An electron in a tetragonal nanocrystal with 24 facets

In nm, the crystal is cut out by x + z ≤ 4, x + y + z ≤ 6 and x + 2z ≤ 6, with their images under all sign changes and the exchange of x and y. Bound the lowest eigenvalue λ of the continuum −∇² with hard walls, and the confinement energy 38.1λ/m meV for an effective mass of m = 0.2 electron masses.

Bounds are rounded outwards (lower ones down, upper ones up). Gaps, percentages and energies in meV come from the printed bounds.

facet | copies | corners | area | distance from (0, 0, 0) | copies×area/distance
x + z = 4 | 8 | (4, −2, 0), (4, 2, 0), (2, 2, 2), (2, −2, 2) | 8√2 | 2√2 | 32
x + y + z = 6 | 8 | (4, 2, 0), (2, 4, 0), (2, 2, 2) | 2√3 | 2√3 | 8
x + 2z = 6 | 8 | (2, −2, 2), (2, 2, 2), (0, 0, 3) | 2√5 | 6√5/5 | 40/3

The volume is 256/3 + 32 + 32 = 448/3, and a ball of that volume has a lower level (Faber–Krahn), so λ ≥ 0.9111. A trial state that is constant on scaled copies of the surface gives λ ≤ π²Σ(area/distance)/(3×volume) ≈ π²×53.333/(3×149.33), at most 1.175.

The section at height z or −z has the area S = 56 − 24z + 2z² for 0 ≤ z ≤ 2 and 144 − 96z + 16z² for 2 ≤ z ≤ 3. By Faber–Krahn in the plane it costs at least V = (2.4048255…)²π/S, so the lowest level of −f″ + Vf is a lower bound. With each slab's least V, integrate −f″ + Vf = 0.805f downwards from f(3) = 0:

down to z | largest S | V ≥ | −f′/f
2.8 | 0.6400 | 28.3 | 6.71
2.6 | 2.560 | 7.09 | 3.51
2.4 | 5.760 | 3.15 | 2.36
2.2 | 10.24 | 1.77 | 1.74
2 | 16.00 | 1.13 | 1.34
1.8 | 19.28 | 0.942 | 1.08
1.6 | 22.72 | 0.799 | 0.886
1.4 | 26.32 | 0.690 | 0.733
1.2 | 30.08 | 0.604 | 0.604
1 | 34.00 | 0.534 | 0.490
0.8 | 38.08 | 0.477 | 0.386
0.6 | 42.32 | 0.429 | 0.288
0.4 | 46.72 | 0.388 | 0.193
0.2 | 51.28 | 0.354 | 0.099
0 | 56.00 | 0.324 | 0.0018

With no node and f still growing at the middle, λ ≥ 0.805. Among states even under x → −x, y → −y and z → −z, Liu's Crouzeix–Raviart bound (7956 faces) puts the first two levels above 0.967 and 2.62. Given the second, Lehmann–Goerisch turns each Ritz upper bound into a lower one, here with polynomials on 57 tetrahedra:

degree | functions | lower | upper | gap/upper | time
2 | 84 | 1.008 | 1.030 | 2.1% | 10 ms
3 | 273 | 1.01624 | 1.01720 | 0.094% | 20 ms
4 | 636 | 1.01656 | 1.01680 | 0.024% | 50 ms
6 | 2112 | 1.016666 | 1.016710 | 0.0043% | 0.3 s

With 1.016666 ≤ λ ≤ 1.016710, the energy is 193.674 to 193.684 meV, of which Faber–Krahn proves 90% and the slices 79%. The lowest level that is odd under x → −x lies in [1.86996, 1.87046], by the same method, so it is 162.54 to 162.65 meV higher. The lowest level that is odd under z → −z lies in [2.4432, 2.4446], by the same method, so it is 271.74 to 272.03 meV higher.